Anticommuting sets for the transverse-field Ising model on two squares that share a corner

Each site has a spin ½ with Pauli matrices X, Y, Z, and a string is a product of these. Enclose the lowest eigenvalue E₀ of
  (a) H = −2Z₁Z₂ − 2Z₁Z₃ − Z₂Z₄ − 2Z₃Z₄ − 2Z₄Z₅ − Z₄Z₆ − 2Z₅Z₇ − 2Z₆Z₇ − 2X₁ − 5X₂ − 2X₃ − 2X₄ − 2X₅ − 5X₆ − 2X₇
  (b) H = 3Z₁Z₂ + 3Z₁Z₃ + 3Z₂Z₄ + 3Z₃Z₄ + 3Z₄Z₅ + 3Z₄Z₆ + 3Z₅Z₇ + 3Z₆Z₇ − X₁ − X₂ − X₃ − X₄ − X₅ − X₆ − X₇

Bounds are rounded outwards (lower ones down, upper ones up). Percentages come from the rounded numbers as printed.

(a) Giving each term its own lowest eigenvalue, E₀ ≥ −34. These terms anticommute:
  Z₁Z₂ with X₁, X₂
  Z₁Z₃ with X₁, X₃
  Z₂Z₄ with X₂, X₄
  Z₃Z₄ with X₃, X₄
  Z₄Z₅ with X₄, X₅
  Z₄Z₆ with X₄, X₆
  Z₅Z₇ with X₅, X₇
  Z₆Z₇ with X₆, X₇
A sum Σ aP of mutually anticommuting strings squares to Σ a², so it is at least −√(Σ a²). Splitting the terms into such groups,
  −2X₁ − 2Z₁Z₃ ≥ −√(4 + 4) = −2√2
  −5X₂ − 2Z₁Z₂ ≥ −√(25 + 4) = −√29
  −2X₃ − 2Z₃Z₄ ≥ −√(4 + 4) = −2√2
  −2X₄ − Z₂Z₄ ≥ −√(4 + 1) = −√5
  −2X₅ − 2Z₄Z₅ ≥ −√(4 + 4) = −2√2
  −5X₆ − 2Z₆Z₇ ≥ −√(25 + 4) = −√29
  −2X₇ − 2Z₅Z₇ ≥ −√(4 + 4) = −2√2
  −Z₄Z₆ ≥ −1
and E₀ ≥ −1 − 8√2 − √5 − 2√29 ≥ −25.3202.

Putting a = ⟨P⟩ gives Σ⟨P⟩² ≤ 1 on any such set. These inequalities can be added with weights, even where the sets overlap. The weighted sets
  6 × {Z₁Z₂, X₂}
  4 × {Z₁Z₃, X₁}
  1 × {Z₁Z₃, X₃}
  3 × {Z₂Z₄, X₂}
  3 × {Z₃Z₄, X₃}
  2 × {Z₃Z₄, X₄}
  2 × {Z₄Z₅, X₄}
  3 × {Z₄Z₅, X₅}
  3 × {Z₄Z₆, X₆}
  1 × {Z₅Z₇, X₅}
  4 × {Z₅Z₇, X₇}
  6 × {Z₆Z₇, X₆}
add up to 6⟨Z₁Z₂⟩² + 5⟨Z₁Z₃⟩² + 3⟨Z₂Z₄⟩² + 5⟨Z₃Z₄⟩² + 5⟨Z₄Z₅⟩² + 3⟨Z₄Z₆⟩² + 5⟨Z₅Z₇⟩² + 6⟨Z₆Z₇⟩² + 4⟨X₁⟩² + 9⟨X₂⟩² + 4⟨X₃⟩² + 4⟨X₄⟩² + 4⟨X₅⟩² + 9⟨X₆⟩² + 4⟨X₇⟩² ≤ 38. By Cauchy–Schwarz, with each squared coupling divided by its coefficient in that sum,
  ⟨H⟩² ≤ 38·(4/6 + 4/5 + 1/3 + 4/5 + 4/5 + 1/3 + 4/5 + 4/6 + 4/4 + 25/9 + 4/4 + 4/4 + 4/4 + 25/9 + 4/4) = 26942/45,
so E₀ ≥ −24.4686.

For an upper bound, take these blocks side by side (unnormalized, with Z = 1 on ↑):
  7|↑↑↑⟩ + 2|↑↑↓⟩ + 4|↑↓↑⟩ + |↑↓↓⟩ + 2|↓↑↑⟩ + |↓↑↓⟩ + 2|↓↓↑⟩ + |↓↓↓⟩ on sites 1, 2 and 3, with ⟨X₁⟩ = 5/8, ⟨X₂⟩ = 7/8, ⟨Z₂⟩ = ⟨Z₁Z₂⟩ = 9/20, ⟨X₃⟩ = 11/20, ⟨Z₃⟩ = 33/40, ⟨Z₁Z₃⟩ = 27/40
  7|↑↑⟩ + 2|↑↓⟩ + 2|↓↑⟩ + |↓↓⟩ on sites 4 and 5, with ⟨X₄⟩ = ⟨X₅⟩ = 16/29, ⟨Z₄⟩ = ⟨Z₅⟩ = 24/29, ⟨Z₄Z₅⟩ = 21/29
  3|↑↑⟩ + |↑↓⟩ + 2|↓↑⟩ + |↓↓⟩ on sites 6 and 7, with ⟨X₆⟩ = 14/15, ⟨Z₆⟩ = ⟨Z₆Z₇⟩ = 1/3, ⟨X₇⟩ = 2/3, ⟨Z₇⟩ = 11/15
A term's mean is the product of its parts' means in the blocks. This gives ⟨H⟩ = −2·(9/20) − 2·(27/40) − (9/20)·(24/29) − 2·(33/40)·(24/29) − 2·(21/29) − (24/29)·(1/3) − 2·(24/29)·(11/15) − 2·(1/3) − 2·(5/8) − 5·(7/8) − 2·(11/20) − 2·(16/29) − 2·(16/29) − 5·(14/15) − 2·(2/3) ≤ −22.5244.

Hence −24.4686 ≤ E₀ ≤ −22.5244, a gap of 8.6% of the trial energy's depth below the spectrum's mean (at 0). Numerically (uncertified) E₀ ≈ −23.0977, so the lower bound has 71% of the slack. In the numerical ground state the sets have Σ⟨P⟩² ≈ 0.97, 0.92, 0.80, 0.94, 0.86, 0.78, 0.78, 0.86, 0.94, 0.80, 0.92, 0.97. Equality in the bound would need, among other things, ⟨Z₁Z₂⟩ ≈ 0.52, ⟨Z₆Z₇⟩ ≈ 0.52 and ⟨X₄⟩ ≈ 0.78, where that state has 0.36, 0.36 and 0.63.

(b) Term by term, E₀ ≥ −31. Grouping the terms,
  −X₁ + 3Z₁Z₂ ≥ −√(1 + 9) = −√10
  −X₂ + 3Z₂Z₄ ≥ −√(1 + 9) = −√10
  −X₃ + 3Z₁Z₃ ≥ −√(1 + 9) = −√10
  −X₄ + 3Z₃Z₄ ≥ −√(1 + 9) = −√10
  −X₅ + 3Z₄Z₅ ≥ −√(1 + 9) = −√10
  −X₆ + 3Z₄Z₆ ≥ −√(1 + 9) = −√10
  −X₇ + 3Z₅Z₇ ≥ −√(1 + 9) = −√10
  3Z₆Z₇ ≥ −3
and E₀ ≥ −3 − 7√10 ≥ −25.1360.

The weighted sets
  1 × {Z₁Z₂, X₂}
  1 × {Z₁Z₃, X₁}
  1 × {Z₂Z₄, X₄}
  1 × {Z₃Z₄, X₃}
  1 × {Z₄Z₅, X₄}
  1 × {Z₄Z₆, X₆}
  1 × {Z₅Z₇, X₅}
  1 × {Z₆Z₇, X₇}
add up to ⟨Z₁Z₂⟩² + ⟨Z₁Z₃⟩² + ⟨Z₂Z₄⟩² + ⟨Z₃Z₄⟩² + ⟨Z₄Z₅⟩² + ⟨Z₄Z₆⟩² + ⟨Z₅Z₇⟩² + ⟨Z₆Z₇⟩² + ⟨X₁⟩² + ⟨X₂⟩² + ⟨X₃⟩² + 2⟨X₄⟩² + ⟨X₅⟩² + ⟨X₆⟩² + ⟨X₇⟩² ≤ 8. By Cauchy–Schwarz,
  ⟨H⟩² ≤ 8·(9 + 9 + 9 + 9 + 9 + 9 + 9 + 9 + 1 + 1 + 1 + 1/2 + 1 + 1 + 1) = 628,
so E₀ ≥ −2√157 ≥ −25.0600.

For an upper bound, take these blocks side by side:
  |↑↑↑⟩ + 7|↓↑↑⟩ + |↓↑↓⟩ + |↓↓↑⟩ on sites 1, 2 and 3, with ⟨X₁⟩ = ⟨X₂⟩ = ⟨X₃⟩ = 7/26, ⟨Z₂⟩ = ⟨Z₃⟩ = 25/26, ⟨Z₁Z₂⟩ = ⟨Z₁Z₃⟩ = −12/13
  7|↓↑↑⟩ + |↓↑↓⟩ + |↓↓↑⟩ on sites 4, 5 and 6, with ⟨X₄⟩ = 0, ⟨Z₄⟩ = −1, ⟨X₅⟩ = ⟨X₆⟩ = 14/51, ⟨Z₅⟩ = ⟨Z₆⟩ = 49/51, ⟨Z₄Z₅⟩ = ⟨Z₄Z₆⟩ = −49/51
  |↓⟩ on site 7, with ⟨X₇⟩ = 0, ⟨Z₇⟩ = −1
This gives ⟨H⟩ = 3·(−12/13) + 3·(−12/13) + 3·(25/26)·(−1) + 3·(25/26)·(−1) + 3·(−49/51) + 3·(−49/51) + 3·(49/51)·(−1) + 3·(49/51)·(−1) − 7/26 − 7/26 − 7/26 − 14/51 − 14/51 ≤ −24.1938.

Hence −25.0600 ≤ E₀ ≤ −24.1938, a gap of 3.6% of the trial energy's depth below the spectrum's mean (at 0). Numerically E₀ ≈ −24.5437, so the lower bound has 60% of the slack. In the ground state the sets have Σ⟨P⟩² ≈ 0.97, 0.97, 0.97, 0.99, 0.97, 0.99, 0.97, 0.97. Equality in the bound would need, among other things, ⟨X₂⟩ ≈ 0.32, ⟨X₃⟩ ≈ 0.32 and ⟨X₅⟩ ≈ 0.32, where that state has 0.17, 0.17 and 0.17.